Frustrating spins 1/2 and 1 on a supertetrahedron

Sites 1, 2, 3, 4 have spin s = 1; sites 5…10 have spin s = 1/2. H = Σ J Sᵢ·Sⱼ over 24 bonds:
J = 1 on 1–5, 1–6, 1–7, 2–5, 2–8, 2–9, 3–6, 3–8, 3–10, 4–7, 4–9, 4–10
J = x on 5–6, 5–7, 5–8, 5–9, 6–7, 6–8, 6–10, 7–9, 7–10, 8–9, 8–10, 9–10
As x rises from 0, bound the first point x* at which the ground state's total spin changes.

Bounds are rounded outwards (lower ones down, upper ones up), and the intercepts and slopes of the states' lines are rounded up. Percentages come from the printed bounds.

Write H = A + xB. For x ≤ 0, Lieb–Mattis applies to the sublattices {1,2,3,4} and {5…10}, of spins 4×1 = 4 and 6×1/2 = 3, so S = 1. Let E be the lowest energy with S = 1, and F that of the other 7 sectors. Certified diagonalization (<0.1 s) gives, at x = 0:
S | multiplets | energy ≥ | slope ⟨B⟩ ≤
0 | 102 | −7.250 | 2.303
1 | 250 | −8.540 | 2.475
2 | 276 | −7.414 | 2.468
3 | 204 | −5.673 | 2.625
4 | 107 | −3.444 | 2.684
The 3 sectors left out have energy ≥ −0.682.

Split B into solvable pieces, with S(…) summing spins:
  0.5 S(5,6,8)² ≥ 0.5×(1/2)×(3/2) = 0.375; likewise S(5,7,9)², S(6,7,10)² and S(8,9,10)²
Subtract the squares' s(s+1) terms, 6×0.75 = 4.5. So B ≥ 4×0.375 − 4.5 = −3. By Weyl, F ≥ −7.414 − 3x while E's state at x = 0 gives E ≤ −8.539 + 2.475x, so x* ≥ 1.125/5.475 ≥ 0.205.

E and F are concave, so they lie above their chords and below their states' lines ⟨A⟩ + x⟨B⟩. The spin holds while one of E's lines is under F's chords, and has changed once one of F's lines is under E's chords. A coarse scan first finds the spin changed at x = 2, so start there.
x = 2: E ≥ −7.275 with line −3.522 − 1.876x, and F ≥ −7.293 (S = 3) with line −3.327 − 1.982x.
  −8.539 + 2.475x minus F's chord is −1.125 at 0 and 3.704 at 2, so x* ≥ 2×1.125/4.829 ≥ 0.46.
  −3.327 − 1.982x minus E's chord is 5.213 at 0 and −0.016 at 2, so x* ≤ 2×5.213/5.229 ≤ 2.00.
x = 1: E ≥ −6.494 with line −7.806 + 1.313x, and F ≥ −6.079 (S = 2) with line −5.643 − 0.434x.
  [0, 1] is safe: at worst, where two of E's lines meet at 0.733/1.162, −6.977 < −6.572.
  −7.806 + 1.313x minus F's chord is −0.414 at 1 and 2.113 at 2, so x* ≥ 1 + 1×0.414/2.527 ≥ 1.16.
  −3.327 − 1.982x minus E's chord is 1.185 at 1 and −0.016 at 2, so x* ≤ 1 + 1×1.185/1.201 ≤ 1.99.
x = 1.5: E ≥ −6.62 with line −5.127 − 0.994x, and F ≥ −6.414 (S = 0) with line −4.834 − 1.052x.
  [1, 1.5] is safe: at worst, where two of E's lines meet at 2.679/2.307, −6.281 < −6.188.
  −5.127 − 0.994x minus F's chord is −0.204 at 1.5 and 0.178 at 2, so x* ≥ 1.5 + 0.5×0.204/0.382 ≥ 1.76.
  −3.327 − 1.982x minus E's chord is 0.32 at 1.5 and −0.016 at 2, so x* ≤ 1.5 + 0.5×0.32/0.336 ≤ 1.98.
x = 1.9: E ≥ −7.107 with line −4.377 − 1.436x, and F ≥ −7.095 (S = 3) with line −3.329 − 1.981x.
  [1.5, 1.9] is safe: at worst, at 1.9, −7.105 < −7.095.
  −4.377 − 1.436x minus F's chord is −0.0104 at 1.9 and 0.044 at 2, so x* ≥ 1.9 + 0.1×0.0104/0.0544 ≥ 1.919.
  −3.329 − 1.981x minus E's chord is 0.0141 at 1.9 and −0.016 at 2, so x* ≤ 1.9 + 0.1×0.0141/0.0301 ≤ 1.947.
x = 1.93: E ≥ −7.1498 with line −4.3131 − 1.4697x, and F ≥ −7.1539 (S = 3) with line −3.3289 − 1.9818x.
  −4.3131 − 1.4697x minus F's chord is −0.01053 at 1.9 and 0.004279 at 1.93, so x* ≥ 1.9 + 0.03×0.01053/0.014809 ≥ 1.9213.
  −3.3289 − 1.9818x minus E's chord is 0.01268 at 1.9 and −0.003974 at 1.93, so x* ≤ 1.9 + 0.03×0.01268/0.016654 ≤ 1.9229.

So 1.9213 ≤ x* ≤ 1.9229. The width is 0.083% of the lower end, and Weyl's bound reached 11% of that end. To first order in x, S = 0 would cross at (−7.25 + 8.54)/(2.475 − 2.303) ≈ 7.50. Classical spins start to cant near 0.667. Further diagonalization finds a ground state with S = 3 at x = 1.93 and 2; S = 0 at x = 3, 5 and 10.